Counting the bound states of the well e^(−r) + 30e^(−2r)

In the continuum in three dimensions, H = −∇² + V(r) (ħ = 1, mass ½), with V(r) = −20(e^(−r) + 30e^(−2r)). For E = 0, −60 and −150, limit the number N(ℓ) of levels below E with angular momentum ℓ, and the total Σ(2ℓ + 1)N(ℓ).

Limits and their constants are rounded outwards to the digits shown (lower ones down, upper ones up), before being turned into whole counts. The tables' limits and the percentages come from the printed numbers.

In t = ln r, N(ℓ) counts the levels of −d²/dt² − q below −λ², where λ = ℓ + ½ and q = r²(E − V). At E = 0, q = 20r²(1 + 30e^(−r))e^(−r), which peaks at r ≈ 1.0. As q ≤ 88.73 ≤ 9.5², only ℓ ≤ 8 can count (Hardy). Each nodal interval needs its own share of ∫q₊^p dt, where q₊ = max(q, 0) (Bargmann for p = 1, otherwise Glaser–Martin–Grosse–Thirring):
∫q₊ dt = 170, times 1/2, gives N ≤ 85.00/λ
∫q₊² dt = 186575/18 ≈ 10365, times 3/16, gives N ≤ 1944/λ³
∫q₊⁴ dt ≈ 5.6893×10⁷, times 945/8192, gives N ≤ 6563000/λ⁷
∫√q₊ dt ≈ 26.861, times 2/π, gives N ≤ 17.11, as V is monotonic (Calogero–Cohn)
Solvable wells in t, with y ∝ r^b, give both limits. Morse's c + A(2y − y²) has ⌈(√A − √(λ² − c))/|b| − ½⌉ levels. Pöschl and Teller's c + Ay/(1 + y)² has ⌈(√(A + b²/4) − 2√(λ² − c))/b − ½⌉ levels. A negative count means none. Interval arithmetic proves:
(a) Aimed at ℓ = 6, y = √(r/1.1) allows q ≥ −157.49 + 240(2y − y²), so N ≥ ⌈30.483 − 2√(λ² + 157.49)⌉.
(b) Aimed at ℓ = 0, y = (r/0.82)² allows q ≥ −3.92 + 312y/(1 + y)², so N ≥ ⌈8.345 − √(λ² + 3.92)⌉.
(c) Aimed at ℓ = 6, y = r² allows q ≤ 6.08 + 336y/(1 + y)², so N ≤ ⌈8.679 − √(λ² − 6.08)⌉ for λ² > 6.08.
(d) Aimed at ℓ = 0, y = (r/0.86)² allows q ≤ 0.01 + 440y/(1 + y)², so N ≤ ⌈10.000 − √(λ² − 0.01)⌉.
The table has the three integral limits that depend on λ, which are to be rounded down, and the lettered ones, which are to be rounded up. Then come the range that all the limits prove, Calogero and Cohn's included, and the true N from a validated node count.
ℓ | p=1 | p=2 | p=4 | (a) | (b) | (c) | (d) | proved | N
0 | 170 | 15600 | 841000000 | 5.36 | 6.30 | none | 9.52 | 7–10 | 8
1 | 56.7 | 576 | 385000 | 5.20 | 5.86 | none | 8.51 | 6–9 | 7
2 | 34.0 | 125 | 10800 | 4.89 | 5.15 | 8.27 | 7.51 | 6–8 | 7
3 | 24.3 | 45.4 | 1030 | 4.42 | 4.32 | 6.20 | 6.51 | 5–7 | 6
4 | 18.9 | 21.4 | 176 | 3.81 | 3.42 | 4.92 | 5.51 | 4–5 | 5
5 | 15.5 | 11.7 | 43.2 | 3.07 | 2.49 | 3.77 | 4.51 | 4 | 4
6 | 13.1 | 7.08 | 13.4 | 2.21 | 1.55 | 2.67 | 3.51 | 3 | 3
7 | 11.4 | 4.61 | 4.92 | 1.24 | 0.58 | 1.60 | 2.51 | 2 | 2
8 | 10.0 | 3.17 | 2.05 | 0.16 | −0.39 | 0.55 | 1.51 | 1 | 1
The total, 281, is bracketed by 7 + 18 + 30 + 35 + 36 + 44 + 39 + 30 + 17 = 256 and 10 + 27 + 40 + 49 + 45 + 44 + 39 + 30 + 17 = 301. For ℓ ≤ 8, Bargmann alone allows 1507, and all the integrals 731. Numerically, as λ rises from ½, N drops at λ ≈ 1.4594, 2.6366, 3.7604, 4.8466, 5.9030, 6.9347, 7.9456 and 8.9385. These have Σλ ≈ 42.4248 and Σλ³ ≈ 1943.42, which are 50% and 99.97% of their Lieb–Thirring limits, 85.00 and 1944.

At E = −60, q = 20r²(−3 + e^(−r) + 30e^(−2r)), which peaks at r ≈ 0.67 and vanishes at 1.20. As q ≤ 48.2 ≤ 7.5², only ℓ ≤ 6 can count. The integrals are about 67.282, 2255.45, 3684000 and 14.309, so N ≤ 33.65/λ, 422.9/λ³, 425000/λ⁷ and 9.11.
(a) Aimed at ℓ = 4, y = (r/0.67)^(5/4) allows q ≥ −7.97 + 56(2y − y²), so N ≥ ⌈5.486 − 4√(λ² + 7.97)/5⌉.
(b) Aimed at ℓ = 0, y = (r/0.7)^(3/2) allows q ≥ −0.58 + 47(2y − y²), so N ≥ ⌈4.070 − 2√(λ² + 0.58)/3⌉.
(c) Aimed at ℓ = 4, y = (r/0.6)³ allows q ≤ 9.15 + 172y/(1 + y)², so N ≤ ⌈3.901 − 2√(λ² − 9.15)/3⌉ for λ² > 9.15.
(d) Aimed at ℓ = 0, y = (r/0.61)² allows q ≤ 0.01 + 196y/(1 + y)², so N ≤ ⌈6.518 − √(λ² − 0.01)⌉.
ℓ | p=1 | p=2 | p=4 | (a) | (b) | (c) | (d) | proved | N
0 | 67.3 | 3390 | 54400000 | 3.19 | 3.46 | none | 6.03 | 4–7 | 4
1 | 22.5 | 126 | 24900 | 2.92 | 2.94 | none | 5.03 | 3–6 | 4
2 | 13.5 | 27.1 | 697 | 2.46 | 2.32 | none | 4.03 | 3–5 | 3
3 | 9.62 | 9.87 | 66.1 | 1.88 | 1.68 | 2.73 | 3.02 | 2–3 | 2
4 | 7.48 | 4.65 | 11.4 | 1.23 | 1.02 | 1.68 | 2.02 | 2 | 2
5 | 6.12 | 2.55 | 2.80 | 0.54 | 0.36 | 0.84 | 1.02 | 1 | 1
6 | 5.18 | 1.54 | 0.87 | −0.19 | −0.30 | 0.07 | 0.02 | 0 | 0
The total, 74, is bracketed by 4 + 9 + 15 + 14 + 18 + 11 = 71 and 7 + 18 + 25 + 21 + 18 + 11 = 100.

At E = −150, q = 10r²(−15 + 2e^(−r) + 60e^(−2r)), which peaks at r ≈ 0.44 and vanishes at 0.726. As q ≤ 21.64 ≤ 5.5², only ℓ ≤ 4 can count. The integrals are about 27.665, 411.37, 134420 and 8.9292, so N ≤ 13.84/λ, 77.14/λ³, 15510/λ⁷ and 5.69.
(a) Aimed at ℓ = 3, y = (r/0.44)^(5/4) allows q ≥ −7.49 + 29(2y − y²), so N ≥ ⌈3.808 − 4√(λ² + 7.49)/5⌉.
(b) Aimed at ℓ = 0, y = (r/0.44)^(3/2) allows q ≥ −0.93 + 22(2y − y²), so N ≥ ⌈2.626 − 2√(λ² + 0.93)/3⌉.
(c) Aimed at ℓ = 3, y = (r/0.41)⁴ allows q ≤ 8.03 + 60y/(1 + y)², so N ≤ ⌈1.500 − √(λ² − 8.03)/2⌉ for λ² > 8.03.
(d) Aimed at ℓ = 0, y = (r/0.34)^(5/2) allows q ≤ 0.2 + 104y/(1 + y)², so N ≤ ⌈3.610 − 4√(λ² − 0.2)/5⌉.
ℓ | p=1 | p=2 | p=4 | (a) | (b) | (c) | (d) | proved | N
0 | 27.7 | 618 | 1990000 | 1.58 | 1.90 | none | 3.44 | 2–4 | 3
1 | 9.23 | 22.9 | 908 | 1.31 | 1.43 | none | 2.47 | 2–3 | 2
2 | 5.54 | 4.94 | 25.5 | 0.84 | 0.83 | none | 1.65 | 1–2 | 1
3 | 3.96 | 1.80 | 2.42 | 0.25 | 0.20 | 0.48 | 0.84 | 1 | 1
4 | 3.08 | 0.85 | 0.42 | −0.41 | −0.45 | −0.24 | 0.03 | 0 | 0
The total, 21, is bracketed by 2 + 6 + 5 + 7 = 20 and 4 + 9 + 10 + 7 = 30.